# Bounds from the two-particle reduced Hamiltonian: one C–H σ bond and one C–O σ bond of dimethoxymethane with its C3–O4–C5 angle at 115°

Dimethoxymethane (C₃H₈O₂, SMILES COCOC, with its heavy atoms numbered from the left), with its C3–O4–C5 angle set to 115°. Bond lengths in Å: O4–C5 1.42; C5–H11 1.09. We keep 4 electrons in 4 localized RHF/6-31G orbitals, and freeze the other 38. Filled in the mean field: 1 = σ(O4–C5), 2 = σ(C5–H11). Empty: 3 = σ*(O4–C5), 4 = σ*(C5–H11).

H = Σ h_pq E_pq + ½ Σ (pq|rs) (E_pq E_rs − δ_qr E_ps), where E_pq = a†_p↑ a_q↑ + a†_p↓ a_q↓. It is defined by these rounded integrals, in units of 10 millihartree, with h_pq = h_qp and (pq|rs) = (qp|rs) = (rs|pq). Any others are zero.
h11 = −252, h22 = −214, h33 = −151, h44 = −126, h12 = −13, h13 = 4, h14 = −4, h23 = 8, h24 = −16, h34 = 3
(11|11) = 80, (11|22) = 39, (11|33) = 68, (11|44) = 39, (22|22) = 69, (22|33) = 44, (22|44) = 64, (33|33) = 66, (33|44) = 44, (44|44) = 64
(12|12) = 1, (13|13) = 18, (14|14) = 1, (23|23) = 3, (24|24) = 16, (34|34) = 2
(11|12) = 1, (11|13) = 11, (11|23) = −4, (11|24) = 9, (11|34) = −2, (22|12) = 2, (22|13) = −8, (22|14) = 2, (22|23) = −1, (22|34) = −2, (33|12) = 1, (33|13) = 3, (33|23) = −2, (33|24) = 11, (33|34) = −1, (44|12) = 1, (44|13) = −9, (44|14) = 2, (44|24) = −1, (44|34) = −1
(12|13) = −1, (12|14) = 1, (12|23) = −2, (12|24) = 1, (12|34) = −1, (13|14) = −1, (13|24) = −4, (13|34) = −1, (14|23) = −1, (14|34) = −2, (23|24) = −1, (23|34) = 2, (24|34) = 1

Proved bounds are rounded outwards, and the gaps between them come from the printed numbers. Means, estimates and other approximate numbers below are rounded one at a time, so a list of them can miss its exact total in the last digit, and one that shows as zero may just be small. The bounds and gains that are used to compare choices come from unrounded coefficients, so a proof with rounded ones can differ from them. Choices that are combined are tuned again together, so their gains do not simply add.

The aim is to bound the lowest energy E of 4 electrons from below, with a proof that diagonalizes only a two-particle matrix.

## A trial state

H is small enough to diagonalize numerically, so we use the ground state and its energy to choose a short trial state, allowing up to nine configurations and 36 determinants in all. For an upper bound, mix these configurations, where |2200⟩ means a†_1↑ a†_1↓ a†_2↑ a†_2↓ acting on the vacuum, and so on:
φ1 = |2200⟩
φ2 = |0220⟩
φ3 = |2002⟩
φ4 = |↑↑↓↓⟩ + |↑↓↑↓⟩ − 2|↑↓↓↑⟩ − 2|↓↑↑↓⟩ + |↓↑↓↑⟩ + |↓↓↑↑⟩
The determinant |2200⟩ has the energy −2·252 − 2·214 + 80 + 69 + 4·39 − 2·1 = −629. By the Slater–Condon rules, the lower triangle of ⟨φi|H + 629|φj⟩ is
φ1: 0
φ2: 18, 204
φ3: 16, 0, 171
φ4: 24, 18, 18, 2382
Take ψ = 100 φ1 − 9 φ2 − 9 φ3 − φ4. Then ⟨ψ|H + 629|ψ⟩ = −32595 and ⟨ψ|ψ⟩ = 10174, so E ≤ −629 − 32595/10174 ≤ −632.20.

## Putting every pair in the lowest pair state

Each of N particles belongs to N − 1 pairs, so H is the sum over all pairs of M/(N − 1), where M = h(1) + h(2) + (N − 1) v(1, 2) is Coleman's reduced Hamiltonian for two particles, and v is the repulsion. If M's lowest eigenvalue is m, then M − m is a sum of projectors on pair states, each of which contributes the square of an operator that removes a pair. There are N(N − 1)/2 pairs, so E ≥ N m/2.

Write s12 for the singlet pair state of orbitals 1 and 2, t12 for their triplets, and so on. The diagonal of M is 2 h_pp + (N − 1)(pp|pp) for s_pp, and h_pp + h_qq + (N − 1)((pp|qq) ± (pq|pq)) for s_pq and t_pq. All eigenvalues below include the off-diagonal elements too, and were bounded in exact arithmetic.

With N = 4 electrons, the diagonal is
s11 −264, s12 −346, s13 −145, s14 −258, s22 −221, s23 −224, s24 −100, s33 −104, s34 −139, s44 −60
t12 −352, t13 −253, t14 −264, t23 −242, t24 −196, t34 −151
Its lowest singlet and triplet eigenvalues are at least −356.09 and −354.5, so E ≥ −2·356.09 = −712.18.

The same can be done with the 4 holes. The completely filled state has the energy −97. Holes repel each other as electrons do, and their one-particle matrix is minus the Fock matrix of that state, h′_pq = −h_pq − Σ_r (2 (pq|rr) − (pr|rq)):
h′11 = −100, h′22 = −129, h′33 = −204, h′44 = −213, h′12 = 6, h′13 = 12, h′14 = −2, h′23 = 3, h′24 = −20, h′34 = 5

With N = 4 holes, the diagonal is
s11 40, s12 −109, s13 −46, s14 −193, s22 −51, s23 −192, s24 −102, s33 −210, s34 −279, s44 −234
t12 −115, t13 −154, t14 −199, t23 −210, t24 −198, t34 −291
Its lowest singlet and triplet eigenvalues are at least −288.2 and −292.72, so E ≥ −97 − 2·292.72 = −682.44.

Holes do better, so go on with holes. The bound is still about 50.2 below the upper bound.

## Limits on how the pairs can be distributed

From now on let s12 and t12 also stand for the mean numbers of hole pairs in those states, and n1 for the mean number of holes in orbital 1. Counting pairs gives 3 n1 = 2 s11 + Σ_q (s1q + t1q), over q ≠ 1. The bound lets all 6 pairs sit in one state, which fermions can't do. None of these quantities can be negative:
- 3 − Σ s, summed over all singlet states, which is half the excess of the total spin squared over its least value.
- 1 − n_p + s_pp, 2 − n_p − n_q + 2 s_pq and 6 − 3 n_p − 3 n_q + 2 t_pq, from squaring the operators that add a pair of holes (the D condition).
- n_p − 2 s_pp, n_p + s_pq − t_pq and 3 n_p − 3 s_pq − t_pq, from squaring the operators that flip a spin in p, or move a particle from p to q without or with a spin matrix (the G condition).
Subtracting any positive multiples of them from H only lowers it, and changes only the diagonal of M and a constant. Subtracting x s_pq or x t_pq lowers that element by 3x, and subtracting x n_p lowers each element by x for each of its particles in p.

Optimizing all 45 quantities together shows that they could raise the bound to about −648.41 (computed, not proved), and we look for a short proof that comes close to that. We add a few quantities at a time, and stop when the rest would close little of the gap to the upper bound.

## Round 1

The bound so far would be reached by about these numbers of pairs, after sharing out any under 0.1 among the rest:
t34 = 6
They imply n ≈ (0.00, 0.00, 2.00, 2.00), against (0.02, 0.02, 1.98, 1.98) in ψ. By itself a quantity can help only if it is negative for these numbers, and it can be used most heavily if it is nearly zero in ψ. Each table has a selection of the quantities not yet subtracted. Of those that are clearly negative, it has up to seven that are most negative compared with their effect on M, and any with Σ s. Of those that are clearly positive, it has the one that is smallest in ψ. The last column is what each quantity would add alone, with the best multiples (computed, not proved).

| quantity | for these numbers | in ψ | gain |
| --- | --- | --- | --- |
| 3 − Σ s | 3.00 | 0.00 | 0.0 |
| 1 − n3 + s33 | −1.00 | 0.01 | 31.9 |
| 1 − n4 + s44 | −1.00 | 0.01 | 19.4 |
| 2 − n3 − n4 + 2 s34 | −2.00 | 0.00 | 1.6 |
| n3 + s34 − t34 | −4.00 | 0.02 | 3.1 |
| n4 + s34 − t34 | −4.00 | 0.02 | 3.1 |

Optimizing these together, and leaving out those that add little, leads us to subtract
1.7(3 − Σ s) + 34(1 − n3 + s33) + 1.1(n3 + s34 − t34)

This leaves the constant 39.1 to pay, and the diagonal of M becomes
s11 45.1, s12 −103.9, s13 −8, s14 −187.9, s22 −45.9, s23 −154, s24 −96.9, s33 −241.1, s34 −244.3, s44 −228.9
t12 −115, t13 −121.1, t14 −199, t23 −177.1, t24 −198, t34 −254.8
Its lowest singlet and triplet eigenvalues are at least −257.11 and −257.08, so E ≥ −97 − 2·257.11 − 39.1 = −650.32.

## Where the slack is

As we saw, all the quantities together give about −648.41. They only change the diagonal of M. The full D, Q and G conditions, whose squares also mix different orbitals, would give about −632.50 with the same limit on the spin (both computed, not proved).

The lower bound is at most 18.12 below the upper bound. Evaluating each nonnegative part in ψ shows where that slack lies.

| part | slack |
| --- | --- |
| 1.7(3 − Σ s) | 0.00 |
| 34(1 − n3 + s33) | 0.27 |
| 1.1(n3 + s34 − t34) | 0.02 |
| the pairs above the lowest eigenvalue of M | 17.83 |

## Result

So −650.32 ≤ E ≤ −632.20 is proved for this Hamiltonian. The window is 18.12 wide (about 181 millihartree). Diagonalizing in floating point gives E ≈ −632.39, which isn't part of the proof.

# The same method for one C–H σ bond and one C–O σ bond of dimethoxymethane with its C3–O4–C5 angle at 155°

Dimethoxymethane (C₃H₈O₂, SMILES COCOC, with its heavy atoms numbered from the left), with its C3–O4–C5 angle set to 155°. Bond lengths in Å: O4–C5 1.42; C5–H11 1.09. We keep 4 electrons in 4 localized RHF/6-31G orbitals, and freeze the other 38. Filled in the mean field: 1 = σ(O4–C5), 2 = σ(C5–H11). Empty: 3 = σ*(O4–C5), 4 = σ*(C5–H11).

H = Σ h_pq E_pq + ½ Σ (pq|rs) (E_pq E_rs − δ_qr E_ps), where E_pq = a†_p↑ a_q↑ + a†_p↓ a_q↓. It is defined by these rounded integrals, in units of 10 millihartree, with h_pq = h_qp and (pq|rs) = (qp|rs) = (rs|pq). Any others are zero.
h11 = −262, h22 = −211, h33 = −151, h44 = −123, h12 = −11, h13 = −2, h14 = −3, h23 = 7, h24 = −15, h34 = 3
(11|11) = 82, (11|22) = 37, (11|33) = 68, (11|44) = 37, (22|22) = 69, (22|33) = 45, (22|44) = 64, (33|33) = 67, (33|44) = 45, (44|44) = 63
(12|12) = 1, (13|13) = 16, (14|14) = 1, (23|23) = 3, (24|24) = 16, (34|34) = 3
(11|12) = 1, (11|13) = 14, (11|23) = −3, (11|24) = 8, (11|34) = −1, (22|12) = 1, (22|13) = −7, (22|14) = 2, (22|23) = −1, (22|34) = −2, (33|12) = 1, (33|13) = 3, (33|23) = −3, (33|24) = 11, (33|34) = −1, (44|12) = 1, (44|13) = −7, (44|14) = 1, (44|24) = −1, (44|34) = −1
(12|13) = −1, (12|14) = 1, (12|23) = −1, (12|24) = 1, (12|34) = −1, (13|24) = −3, (14|23) = −1, (14|34) = −1, (23|24) = −1, (23|34) = 2, (24|34) = 1

The aim is to bound the lowest energy E of 4 electrons from below, with a proof that diagonalizes only a two-particle matrix.

## A trial state

H is small enough to diagonalize numerically, so we use the ground state and its energy to choose a short trial state, allowing up to nine configurations and 36 determinants in all. For an upper bound, mix these configurations, where |2200⟩ means a†_1↑ a†_1↓ a†_2↑ a†_2↓ acting on the vacuum, and so on:
φ1 = |2200⟩
φ2 = |2002⟩
φ3 = |0220⟩
The determinant |2200⟩ has the energy −2·262 − 2·211 + 82 + 69 + 4·37 − 2·1 = −649. By the Slater–Condon rules, the lower triangle of ⟨φi|H + 649|φj⟩ is
φ1: 0
φ2: 16, 170
φ3: 16, 0, 235
Take ψ = 50 φ1 − 5 φ2 − 3 φ3. Then ⟨ψ|H + 649|ψ⟩ = −6435 and ⟨ψ|ψ⟩ = 2534, so E ≤ −649 − 6435/2534 ≤ −651.53.

## Putting every pair in the lowest pair state

All eigenvalues below include the off-diagonal elements too, and were bounded in exact arithmetic.

With N = 4 electrons, the diagonal is
s11 −278, s12 −359, s13 −161, s14 −271, s22 −215, s23 −218, s24 −94, s33 −101, s34 −130, s44 −57
t12 −365, t13 −257, t14 −277, t23 −236, t24 −190, t34 −148
Its lowest singlet and triplet eigenvalues are at least −367.26 and −368.4, so E ≥ −2·368.4 = −736.8.

The same can be done with the 4 holes. The completely filled state has the energy −109. Holes repel each other as electrons do, and their one-particle matrix is minus the Fock matrix of that state, h′_pq = −h_pq − Σ_r (2 (pq|rr) − (pr|rq)):
h′11 = −86, h′22 = −130, h′33 = −210, h′44 = −212, h′12 = 5, h′13 = 11, h′14 = −1, h′23 = 3, h′24 = −19, h′34 = 4

With N = 4 holes, the diagonal is
s11 74, s12 −102, s13 −44, s14 −184, s22 −53, s23 −196, s24 −102, s33 −219, s34 −278, s44 −235
t12 −108, t13 −140, t14 −190, t23 −214, t24 −198, t34 −296
Its lowest singlet and triplet eigenvalues are at least −284.69 and −297.33, so E ≥ −109 − 2·297.33 = −703.66.

Holes do better, so go on with holes. The bound is still about 52.1 below the upper bound.

## Limits on how the pairs can be distributed

From now on let s12 and t12 also stand for the mean numbers of hole pairs in those states, and n1 for the mean number of holes in orbital 1. Counting pairs gives 3 n1 = 2 s11 + Σ_q (s1q + t1q), over q ≠ 1. None of these quantities can be negative:
- 3 − Σ s, summed over all singlet states, which is half the excess of the total spin squared over its least value.
- 1 − n_p + s_pp, 2 − n_p − n_q + 2 s_pq and 6 − 3 n_p − 3 n_q + 2 t_pq, from squaring the operators that add a pair of holes (the D condition).
- n_p − 2 s_pp, n_p + s_pq − t_pq and 3 n_p − 3 s_pq − t_pq, from squaring the operators that flip a spin in p, or move a particle from p to q without or with a spin matrix (the G condition).
Subtracting x s_pq or x t_pq lowers that element by 3x, and subtracting x n_p lowers each element by x for each of its particles in p.

Optimizing all 45 quantities together shows that they could raise the bound to about −666.91 (computed, not proved), and we look for a short proof that comes close to that.

## Round 1

The bound so far would be reached by about these numbers of pairs, after sharing out any under 0.1 among the rest:
t34 = 6
They imply n ≈ (0.00, 0.00, 2.00, 2.00), against (0.01, 0.02, 1.99, 1.98) in ψ. The last column is what each quantity would add alone, with the best multiples (computed, not proved).

| quantity | for these numbers | in ψ | gain |
| --- | --- | --- | --- |
| 3 − Σ s | 3.00 | 0.00 | 0.0 |
| 1 − n3 + s33 | −1.00 | 0.00 | 31.4 |
| 1 − n4 + s44 | −1.00 | 0.01 | 22.7 |
| 2 − n3 − n4 + 2 s34 | −2.00 | 0.00 | 4.4 |
| n3 + s34 − t34 | −4.00 | 0.02 | 8.6 |
| n4 + s34 − t34 | −4.00 | 0.01 | 8.6 |

Optimizing these together, and leaving out those that add little, leads us to subtract
27.1(1 − n3 + s33) + 5.7(1 − n4 + s44) + 2(2 − n3 − n4 + 2 s34)

This leaves the constant 36.8 to pay, and the diagonal of M becomes
s11 74, s12 −102, s13 −14.9, s14 −176.3, s22 −53, s23 −166.9, s24 −94.3, s33 −242.1, s34 −253.2, s44 −236.7
t12 −108, t13 −110.9, t14 −182.3, t23 −184.9, t24 −190.3, t34 −259.2
Its lowest singlet and triplet eigenvalues are at least −260.81 and −260.77, so E ≥ −109 − 2·260.81 − 36.8 = −667.42.

## Where the slack is

As we saw, all the quantities together give about −666.91. They only change the diagonal of M. The full D, Q and G conditions, whose squares also mix different orbitals, would give about −651.84 with the same limit on the spin (both computed, not proved).

The lower bound is at most 15.89 below the upper bound.

| part | slack |
| --- | --- |
| 27.1(1 − n3 + s33) | 0.10 |
| 5.7(1 − n4 + s44) | 0.06 |
| 2(2 − n3 − n4 + 2 s34) | 0.00 |
| the pairs above the lowest eigenvalue of M | 15.73 |

## Result

So −667.42 ≤ E ≤ −651.53 is proved for this Hamiltonian. The window is 15.89 wide (about 159 millihartree). Diagonalizing in floating point gives E ≈ −651.75, which isn't part of the proof.

# The same method for one C–H σ bond and one C–O σ bond of dimethoxymethane with its C3–O4–C5 angle at 180°

Dimethoxymethane (C₃H₈O₂, SMILES COCOC, with its heavy atoms numbered from the left), with its C3–O4–C5 angle set to 180°. Bond lengths in Å: O4–C5 1.41; C5–H11 1.09. We keep 4 electrons in 4 localized RHF/6-31G orbitals, and freeze the other 38. Filled in the mean field: 1 = σ(O4–C5), 2 = σ(C5–H11). Empty: 3 = σ*(O4–C5), 4 = σ*(C5–H11).

H = Σ h_pq E_pq + ½ Σ (pq|rs) (E_pq E_rs − δ_qr E_ps), where E_pq = a†_p↑ a_q↑ + a†_p↓ a_q↓. It is defined by these rounded integrals, in units of 10 millihartree, with h_pq = h_qp and (pq|rs) = (qp|rs) = (rs|pq). Any others are zero.
h11 = −266, h22 = −203, h33 = −144, h44 = −115, h12 = −9, h13 = −6, h14 = −2, h23 = 7, h24 = −11, h34 = 4
(11|11) = 74, (11|22) = 33, (11|33) = 61, (11|44) = 33, (22|22) = 70, (22|33) = 45, (22|44) = 64, (33|33) = 67, (33|44) = 46, (44|44) = 63
(13|13) = 10, (14|14) = 1, (23|23) = 3, (24|24) = 16, (34|34) = 3
(11|12) = 1, (11|13) = 13, (11|23) = −3, (11|24) = 6, (11|34) = −2, (22|13) = −4, (22|14) = 1, (22|23) = −1, (22|34) = −2, (33|12) = 1, (33|13) = 4, (33|23) = −2, (33|24) = 11, (33|34) = −1, (44|13) = −4, (44|14) = 1, (44|23) = −1, (44|24) = −1, (44|34) = −1
(12|23) = −1, (12|24) = 1, (12|34) = −1, (13|24) = −2, (13|34) = −1, (14|23) = −1, (14|24) = −1, (14|34) = −1, (23|24) = −1, (23|34) = 2, (24|34) = 1

The aim is to bound the lowest energy E of 4 electrons from below, with a proof that diagonalizes only a two-particle matrix.

## A trial state

H is small enough to diagonalize numerically, so we use the ground state and its energy to choose a short trial state, allowing up to nine configurations and 36 determinants in all. For an upper bound, mix these configurations, where |2200⟩ means a†_1↑ a†_1↓ a†_2↑ a†_2↓ acting on the vacuum, and so on:
φ1 = |2200⟩
φ2 = |2002⟩
φ3 = |0220⟩
The determinant |2200⟩ has the energy −2·266 − 2·203 + 74 + 70 + 4·33 = −662. By the Slater–Condon rules, the lower triangle of ⟨φi|H + 662|φj⟩ is
φ1: 0
φ2: 16, 167
φ3: 10, 0, 279
Take ψ = 50 φ1 − 5 φ2 − 2 φ3. Then ⟨ψ|H + 662|ψ⟩ = −4709 and ⟨ψ|ψ⟩ = 2529, so E ≤ −662 − 4709/2529 ≤ −663.86.

## Putting every pair in the lowest pair state

All eigenvalues below include the off-diagonal elements too, and were bounded in exact arithmetic.

With N = 4 electrons, the diagonal is
s11 −310, s12 −370, s13 −197, s14 −279, s22 −196, s23 −203, s24 −78, s33 −87, s34 −112, s44 −41
t12 −370, t13 −257, t14 −285, t23 −221, t24 −174, t34 −130
Its lowest singlet and triplet eigenvalues are at least −375.12 and −372.05, so E ≥ −2·375.12 = −750.24.

The same can be done with the 4 holes. The completely filled state has the energy −120. Holes repel each other as electrons do, and their one-particle matrix is minus the Fock matrix of that state, h′_pq = −h_pq − Σ_r (2 (pq|rr) − (pr|rq)):
h′11 = −51, h′22 = −132, h′33 = −211, h′44 = −214, h′12 = 5, h′13 = 3, h′14 = −1, h′23 = 5, h′24 = −20, h′34 = 5

With N = 4 holes, the diagonal is
s11 120, s12 −84, s13 −49, s14 −163, s22 −54, s23 −199, s24 −106, s33 −221, s34 −278, s44 −239
t12 −84, t13 −109, t14 −169, t23 −217, t24 −202, t34 −296
Its lowest singlet and triplet eigenvalues are at least −284.21 and −296.92, so E ≥ −120 − 2·296.92 = −713.84.

Holes do better, so go on with holes. The bound is still about 50.0 below the upper bound.

## Limits on how the pairs can be distributed

From now on let s12 and t12 also stand for the mean numbers of hole pairs in those states, and n1 for the mean number of holes in orbital 1. Counting pairs gives 3 n1 = 2 s11 + Σ_q (s1q + t1q), over q ≠ 1. None of these quantities can be negative:
- 3 − Σ s, summed over all singlet states, which is half the excess of the total spin squared over its least value.
- 1 − n_p + s_pp, 2 − n_p − n_q + 2 s_pq and 6 − 3 n_p − 3 n_q + 2 t_pq, from squaring the operators that add a pair of holes (the D condition).
- n_p − 2 s_pp, n_p + s_pq − t_pq and 3 n_p − 3 s_pq − t_pq, from squaring the operators that flip a spin in p, or move a particle from p to q without or with a spin matrix (the G condition).
Subtracting x s_pq or x t_pq lowers that element by 3x, and subtracting x n_p lowers each element by x for each of its particles in p.

Optimizing all 45 quantities together shows that they could raise the bound to about −677.59 (computed, not proved), and we look for a short proof that comes close to that.

## Round 1

The bound so far would be reached by about these numbers of pairs, after sharing out any under 0.1 among the rest:
t34 = 6
They imply n ≈ (0.00, 0.00, 2.00, 2.00), against (0.00, 0.02, 2.00, 1.98) in ψ. The last column is what each quantity would add alone, with the best multiples (computed, not proved).

| quantity | for these numbers | in ψ | gain |
| --- | --- | --- | --- |
| 3 − Σ s | 3.00 | 0.00 | 0.0 |
| 1 − n3 + s33 | −1.00 | 0.00 | 31.7 |
| 1 − n4 + s44 | −1.00 | 0.01 | 20.3 |
| 2 − n3 − n4 + 2 s34 | −2.00 | 0.00 | 4.4 |
| n3 + s34 − t34 | −4.00 | 0.02 | 8.7 |
| n4 + s34 − t34 | −4.00 | 0.00 | 8.7 |

Optimizing these together, and leaving out those that add little, leads us to subtract
31.7(1 − n3 + s33) + 1.9(2 − n3 − n4 + 2 s34)

This leaves the constant 35.5 to pay, and the diagonal of M becomes
s11 120, s12 −84, s13 −15.4, s14 −161.1, s22 −54, s23 −165.4, s24 −104.1, s33 −248.9, s34 −253.9, s44 −235.2
t12 −84, t13 −75.4, t14 −167.1, t23 −183.4, t24 −200.1, t34 −260.5
Its lowest singlet and triplet eigenvalues are at least −261.54 and −261.53, so E ≥ −120 − 2·261.54 − 35.5 = −678.58.

## Where the slack is

As we saw, all the quantities together give about −677.59. They only change the diagonal of M. The full D, Q and G conditions, whose squares also mix different orbitals, would give about −664.08 with the same limit on the spin (both computed, not proved).

The lower bound is at most 14.72 below the upper bound.

| part | slack |
| --- | --- |
| 31.7(1 − n3 + s33) | 0.05 |
| 1.9(2 − n3 − n4 + 2 s34) | 0.00 |
| the pairs above the lowest eigenvalue of M | 14.67 |

## Result

So −678.58 ≤ E ≤ −663.86 is proved for this Hamiltonian. The window is 14.72 wide (about 147 millihartree). Diagonalizing in floating point gives E ≈ −664.03, which isn't part of the proof.